A lower bound worked in full for singlet difluorocarbene (CF₂) with F1–C–F2 at 165°, (4e, 3o)

The model geometry, chosen for the singlet, is C2v, with these bond lengths in Å: each C–F 1.29. Angle: F1–C–F2 105°. From there the angle F1–C–F2 is set to 165°. H is the Coulomb Hamiltonian of 4 electrons in the 3 natural orbitals of a ¹A₁ CASSCF/def2-SVP solution, with 10 inner orbitals (6 a₁, 4 b₂) kept full.

Orbitals (C2v labels; main atomic weights):
1 (b₁): π(C–F); F 2p 85%, C 2p 15%
2 (a₂): nonbonding π; F 2p 100%
3 (b₁): π*(C–F); C 2p 66%, F 2p 11%, non-valence 23%

With E_pq = Σ_σ a†_pσ a_qσ, and leaving out the constant energy of the nuclei and inner orbitals, H = Σ h_pq E_pq + ½ Σ (pq|rs)(E_pq E_rs − δ_qr E_ps). The integrals below, rounded to whole millihartrees (mEh), define this finite model, whose lower bounds say nothing about the continuum. Those not related to them by permutation symmetry are zero.
h₁₁ = −2029, h₂₂ = −2023, h₃₃ = −1182, h₁₃ = −189
(11|11) = 505, (22|22) = 554, (33|33) = 485, (11|22) = 525, (11|33) = 466, (22|33) = 466
(12|12) = 304, (13|13) = 99, (23|23) = 109
(11|13) = 94, (12|23) = 160, (13|22) = 122, (13|33) = 41

Enclose its lowest singlet energy E by a trial state and a certificate short enough to check.

Energy bounds are rounded outwards (lower ones down, upper ones up), and floors on eigenvalues are rounded down. Gaps come from the printed energies.

The determinant Φ with occupations |220⟩ has E₀ = 2h₁₁ + 2h₂₂ + (11|11) + (22|22) + 4(11|22) − 2(12|12) = −5553. These orthogonal functions have its spin:
E₃₂²Φ/2, with coupling to Φ (23|23) = 109, lies −2h₂₂ + 2h₃₃ − (22|22) + (33|33) − 4(11|22) + 4(11|33) + 2(12|12) − 2(13|13) = 1787 above it
E₃₁²Φ/2, with coupling to Φ (13|13) = 99, lies −2h₁₁ + 2h₃₃ − (11|11) + (33|33) − 4(11|22) + 4(22|33) + 2(12|12) − 2(23|23) = 1828 above it
On Φ and these, H − E₀ has the lower triangle [0; 109, 1787; 99, 304, 1828]. The coefficients 1, −0.05, −0.05 give E ≤ −5553 − 10.2425/1.005 ≤ −5563.19. Full CI, which is numerically exact, gives E ≤ −5563.243, so the correlation energy E₀ − E is 10.243 mEh.

On 4 electrons, H is a sum over pairs of K = (h + h′)/3 + v, where h and h′ act on the pair's two electrons and v is their repulsion. A singlet has on average 3 singlet and 3 triplet pairs. Each costs at least K's lowest eigenvalue for its spin (the D condition). The normalized pair 11 has 2×(−2029)/3 + 505 = −847.7, and 12 has (−2029 − 2023)/3 + 525 ± 304. Here are K's blocks, as rounded lower triangles, each with a floor on its eigenvalues that was proved by exact elimination.
Singlet 11, 13, 22, 33: [−847.7; 43.8, −505.3; 304.0, 226.3, −794.7; 99.0, −31.1, 109.0, −303.0] ≥ −1151.6
Singlet 12, 23: [−521.7; 219.0, −493.3] ≥ −727.0
Triplet 12, 23: [−1129.7; 101.0, −711.3] ≥ −1152.9
Triplet 13: at least −703.4
So E ≥ −3×1151.6 − 3×1152.9 = −6913.5, a gap of 13182% of the correlation energy.

Holes give the Q condition. The full shell has the Fock elements F₁₁ = −2029 + 505 + 2×525 − 304 + 2×466 − 99 = 55, F₂₂ = −2023 + 554 + 2×525 − 304 + 2×466 − 109 = 100, F₃₃ = −1182 + 485 + 2×466 − 99 + 2×466 − 109 = 959 and F₁₃ = 30, and the energy tr(h + F) = −4120. Its 2 holes have −F for h and the same repulsion, and form one singlet pair.
Singlet 11, 13, 22, 33: [395.00; 90.51, −449.00; 304.00, 226.27, 354.00; 99.00, 15.56, 109.00, −1433.00] ≥ −1443.25
Singlet 12, 23: [674.00; 252.00, −484.00] ≥ −536.47
So E ≥ −4120 − 1443.25 = −5563.25, which is exact but for rounding, since any state of one pair is allowed.